Ground-state bootstrap of three planar rotors with gear-like coupling

The angles φⱼ have period 2π, and nⱼ = −i ∂/∂φⱼ has no cut-off. H = n₁² + 2n₂² + n₃² + V, with
  V = −0.5 cos(φ₁ + φ₂) − 0.5 cos(φ₂ + φ₃) − 2 cos 3φ₁ − 4 cos 3φ₂.
Bound the ground energy E₀ on both sides.

Bounds are rounded outwards (lower ones down, upper ones up). Gaps and growth factors come from the printed numbers.

The ground state is invariant under (φ₁, φ₂, φ₃) → (−φ₁, −φ₂, −φ₃). For an angle θ, write i[H, θ] = 2κm with [θ, m] = i, and V′ = i[m, V]. The stationarity of m sin tθ is the recursion 2κt⟨m cos tθ m⟩ = ⟨V′ sin tθ⟩ − ½κt³⟨cos tθ⟩. For instance, at t = 1:
  θ = 3φ₁: κ = 9, m = (1/3)n₁, V′ = (sin(φ₁ + φ₂) + 12 sin 3φ₁)/6
    ⟨m cos θ m⟩ = (12 − 54⟨cos 3φ₁⟩ + ⟨cos(2φ₁ − φ₂)⟩ − ⟨cos(4φ₁ + φ₂)⟩ − 12⟨cos 6φ₁⟩)/216
  θ = φ₁ + φ₂: κ = 3, m = (n₁ + 2n₂)/3, V′ = (3 sin(φ₁ + φ₂) + 2 sin(φ₂ + φ₃) + 12 sin 3φ₁ + 48 sin 3φ₂)/6
    ⟨m cos θ m⟩ = (3 − 18⟨cos(φ₁ + φ₂)⟩ + 2⟨cos(φ₁ − φ₃)⟩ + 12⟨cos(2φ₁ − φ₂)⟩ + 48⟨cos(φ₁ − 2φ₂)⟩ − 3⟨cos(2φ₁ + 2φ₂)⟩ − 2⟨cos(φ₁ + 2φ₂ + φ₃)⟩ − 12⟨cos(4φ₁ + φ₂)⟩ − 48⟨cos(φ₁ + 4φ₂)⟩)/72
  θ = 3φ₂: κ = 18, m = (1/3)n₂, V′ = (sin(φ₁ + φ₂) + sin(φ₂ + φ₃) + 24 sin 3φ₂)/6
    ⟨m cos θ m⟩ = (24 + ⟨cos(φ₁ − 2φ₂)⟩ − 108⟨cos 3φ₂⟩ + ⟨cos(2φ₂ − φ₃)⟩ − ⟨cos(φ₁ + 4φ₂)⟩ − ⟨cos(4φ₂ + φ₃)⟩ − 24⟨cos 6φ₂⟩)/432

For a real periodic F, H is the local energy ε = (H exp F)/exp F plus a positive form in the operators ∂ⱼ − ∂ⱼF. Take
  F = 0.06 cos(φ₁ + φ₂) + 0.09 cos(φ₂ + φ₃) + 0.19 cos 3φ₁ + 0.19 cos 3φ₂
  ∂₁F = −0.06 sin(φ₁ + φ₂) − 0.57 sin 3φ₁
  ∂₂F = −0.06 sin(φ₁ + φ₂) − 0.09 sin(φ₂ + φ₃) − 0.57 sin 3φ₂
  ∂₃F = −0.09 sin(φ₂ + φ₃)
  ε = −0.5049 − 0.32 cos(φ₁ + φ₂) − 0.0108 cos(φ₁ − φ₃) − 0.23 cos(φ₂ + φ₃) − 0.29 cos 3φ₁ − 0.0342 cos(2φ₁ − φ₂) − 0.0684 cos(φ₁ − 2φ₂) − 0.58 cos 3φ₂ − 0.1026 cos(2φ₂ − φ₃) + 0.0054 cos(2φ₁ + 2φ₂) + 0.0108 cos(φ₁ + 2φ₂ + φ₃) + 0.01215 cos(2φ₂ + 2φ₃) + 0.0342 cos(4φ₁ + φ₂) + 0.0684 cos(φ₁ + 4φ₂) + 0.1026 cos(4φ₂ + φ₃) + 0.16245 cos 6φ₁ + 0.3249 cos 6φ₂
A sum of squares proves ε ≥ −1.9, so E₀ ≥ −1.9.

At level L, an operator O combines products of up to L of V's exponentials, and of up to L − 1 with one nⱼ. Every state has ⟨O†O⟩ ≥ 0, and the ground state is stationary and has ⟨O†[H, O]⟩ ≥ 0 too. The least and greatest ⟨H⟩ that they allow bound E₀, by exactly checked semidefinite duals. The gap is from the lower bound to the best trial energy, relative to the energy gained from V, −E₀ ≈ 0.745.

L | operators | lower, from ⟨O†O⟩ alone | lower | upper | gap | seconds
1 | 12 | −1.624 | −1.000 | none | 0.34 | 0.1
2 | 68 | −0.770 | −0.7472 | 9.810 | 0.0026 | 14

Trial states give E₀ ≤ −0.652 (a product state) and E₀ ≤ −0.7453 (all |nⱼ| ≤ 9). With constraints left out at level 2:

restriction | lower | distance from the best trial energy grows by
⟨O†[H, O]⟩ ≥ 0 only at level 1, stationarity kept | −0.756 | ×5.6
no product of two exponentials | −0.786 | ×21
no new operator uses 3φ₁ | −0.774 | ×15

The constraints bound other means too. The last two columns are uncertified.

mean of | certified at level 2, with ⟨H⟩ ≤ the trial energy | an optimum of ⟨O†O⟩ ≥ 0 at level 1 | product state
cos(φ₁ + φ₂) | [0.168, 0.238] | 0.65 | 0 within 10⁻⁴
cos(φ₂ + φ₃) | [0.173, 0.197] | 0.45 | 0 within 10⁻⁴
cos 3φ₁ | [0.210, 0.223] | 0.37 | 0.21
cos 3φ₂ | [0.2128, 0.2226] | 0.37 | 0.21